Critical couplings of two, three and many bosons with the attraction (1 + r²)e^(−r)

In the 3D continuum (ħ = 1), N bosons have H = Σ pᵢ²/2 − gΣ v(rᵢⱼ), with v = (1 + r²)e^(−r). Let g(N) be the infimum of the g at which H takes negative values. Bound g(3), and compare with g(2).

Final and intermediate bounds are rounded outwards (lower ones down, upper ones up), with the terms of ⟨v⟩ rounded down and the closing ranges of g inwards. Gaps come from the printed bounds.

1. Reduction to a pair. Since Σ pᵢ² ≥ Σ (pᵢ − pⱼ)²/N, H is at least 2/N of a sum of two-body Hamiltonians with coupling Ng/2. So g(N) ≥ 2g(2)/N. As v ≥ 0, by Birman and Schwinger 1/g(2) is the largest eigenvalue of the s-wave kernel K = √v(r)·min(r, r′)·√v(r′) on r > 0. No eigenvalue is negative, so the largest lies between tr K²/tr K and √(tr K²) ≤ tr K.

2. The trace. tr K = ∫rv dr = 1 + 6 = 7, so g(2) ≥ 0.1428 and g(3) ≥ 2·0.1428/3 = 0.0952.

3. The trace of the square. tr K² = 2∫vI dr, where I = ∫₀ʳ s²v ds = 26 − (26 + 26r + 13r² + 4r³ + r⁴)e^(−r). Collecting equal exponents, tr K² = 2(78 − 513/8) = 111/4. So 0.1898 ≤ 1/√(tr K²) ≤ g(2) ≤ tr K/tr K² ≤ 0.2523, and g(3) ≥ 2·0.1898/3 = 949/7500 ≥ 0.1265.

4. Three bosons. In exp(−0.1(r₁₂ + r₁₃ + r₂₃)), integrating out the third particle gives r₁₂ the density (8r²/875 + 8r³/4375 + 8r⁴/65625)e^(−0.4r), so ⟨v⟩ ≥ 0.006663 + 0.002855 + 0.041343 + 0.029142 + 0.008326 = 0.088329. By parts, the kinetic energy for each pair is 0.1⟨1/r⟩ = 1/70, and ⟨H⟩ < 0 once g⟨v⟩ exceeds it. So g(3) ≤ (1/70)/0.088329 ≤ 0.1618.

5. Many bosons. With all in e^(−r/4), r₁₂ has the density (r²/128 + r³/256 + r⁴/1536)e^(−r/2), so ⟨v⟩ ≥ 0.00462 + 0.00462 + 0.02674 + 0.04115 + 0.02743 = 0.10456. The relative kinetic energy is (1/32)(N − 1), against gN(N − 1)⟨v⟩/2. So N·g(N) ≤ (1/16)/0.10456 ≤ 0.5978, while step 1 gives N·g(N) ≥ 0.3796.

Result: 0.1265 ≤ g(3) ≤ 0.1618. Relative to the lower bound on g(2), 0.1898, the gaps are 35.1% (trace) and 18.6% (trace of the square). For 0.1618 < g < 0.1898, three bind and two don't. For 0.1196 < g < 0.1265, five have negative energy and three don't. Numerically g(2) ≈ 0.1925 (uncertified).

Second case. N bosons have H = Σ pᵢ²/2 − gΣ v(rᵢⱼ), with v = (1 + 2r²)e^(−r).

1. Reduction to a pair. As in the last case.

2. The trace. tr K = ∫rv dr = 1 + 12 = 13, so g(2) ≥ 0.07692 and g(3) ≥ 2·0.07692/3 ≥ 0.0512.

3. The trace of the square. tr K² = 2∫vI dr, where I = ∫₀ʳ s²v ds = 50 − (50 + 50r + 25r² + 8r³ + 2r⁴)e^(−r). Collecting equal exponents, tr K² = 2(250 − 803/4) = 197/2. So 0.1007 ≤ 1/√(tr K²) ≤ g(2) ≤ tr K/tr K² ≤ 0.1320, and g(3) ≥ 2·0.1007/3 ≥ 0.0671.

4. Three bosons. In exp(−0.1(r₁₂ + r₁₃ + r₂₃)), integrating out the third particle gives r₁₂ the density (8r²/875 + 8r³/4375 + 8r⁴/65625)e^(−0.4r), so ⟨v⟩ ≥ 0.00666 + 0.00285 + 0.08214 + 0.05828 + 0.01665 = 0.16658. By parts, the kinetic energy for each pair is 0.1⟨1/r⟩ = 1/70, and ⟨H⟩ < 0 once g⟨v⟩ exceeds it. So g(3) ≤ (1/70)/0.16658 ≤ 0.0858.

5. Many bosons. With all in e^(−r/4), r₁₂ has the density (r²/128 + r³/256 + r⁴/1536)e^(−r/2), so ⟨v⟩ ≥ 0.00462 + 0.00462 + 0.05144 + 0.08230 + 0.05486 = 0.19784. The relative kinetic energy is (1/32)(N − 1), against gN(N − 1)⟨v⟩/2. So N·g(N) ≤ (1/16)/0.19784 ≤ 0.3160, while step 1 gives N·g(N) ≥ 0.2014.

Result: 0.0671 ≤ g(3) ≤ 0.0858. Relative to the lower bound on g(2), 0.1007, the gaps are 34.4% (trace) and 18.6% (trace of the square). For 0.0858 < g < 0.1007, three bind and two don't. For 0.0632 < g < 0.0671, five have negative energy and three don't. Numerically g(2) ≈ 0.1020 (uncertified).

Third case. N bosons have H = Σ pᵢ²/2 − gΣ v(rᵢⱼ), with v = (1 + 3r²)e^(−r).

1. Reduction to a pair. As in the last case.

2. The trace. tr K = ∫rv dr = 1 + 18 = 19, so g(2) ≥ 0.05263 and g(3) ≥ 2·0.05263/3 ≥ 0.0350.

3. The trace of the square. tr K² = 2∫vI dr, where I = ∫₀ʳ s²v ds = 74 − (74 + 74r + 37r² + 12r³ + 3r⁴)e^(−r). Collecting equal exponents, tr K² = 2(518 − 3293/8) = 851/4. So 0.06855 ≤ 1/√(tr K²) ≤ g(2) ≤ tr K/tr K² ≤ 0.08931, and g(3) ≥ 2·0.06855/3 = 0.0457.

4. Three bosons. In exp(−0.1(r₁₂ + r₁₃ + r₂₃)), integrating out the third particle gives r₁₂ the density (8r²/875 + 8r³/4375 + 8r⁴/65625)e^(−0.4r), so ⟨v⟩ ≥ 0.00666 + 0.00285 + 0.12294 + 0.08742 + 0.02497 = 0.24484. By parts, the kinetic energy for each pair is 0.1⟨1/r⟩ = 1/70, and ⟨H⟩ < 0 once g⟨v⟩ exceeds it. So g(3) ≤ (1/70)/0.24484 ≤ 0.0584.

5. Many bosons. With all in e^(−r/4), r₁₂ has the density (r²/128 + r³/256 + r⁴/1536)e^(−r/2), so ⟨v⟩ ≥ 0.00462 + 0.00462 + 0.07613 + 0.12345 + 0.08230 = 0.29112. The relative kinetic energy is (1/32)(N − 1), against gN(N − 1)⟨v⟩/2. So N·g(N) ≤ (1/16)/0.29112 ≤ 0.2147, while step 1 gives N·g(N) ≥ 0.1371.

Result: 0.0457 ≤ g(3) ≤ 0.0584. Relative to the lower bound on g(2), 0.06855, the gaps are 34.1% (trace) and 18.5% (trace of the square). For 0.0584 < g < 0.06855, three bind and two don't. For 0.0430 < g < 0.0457, five have negative energy and three don't. Numerically g(2) ≈ 0.06940 (uncertified).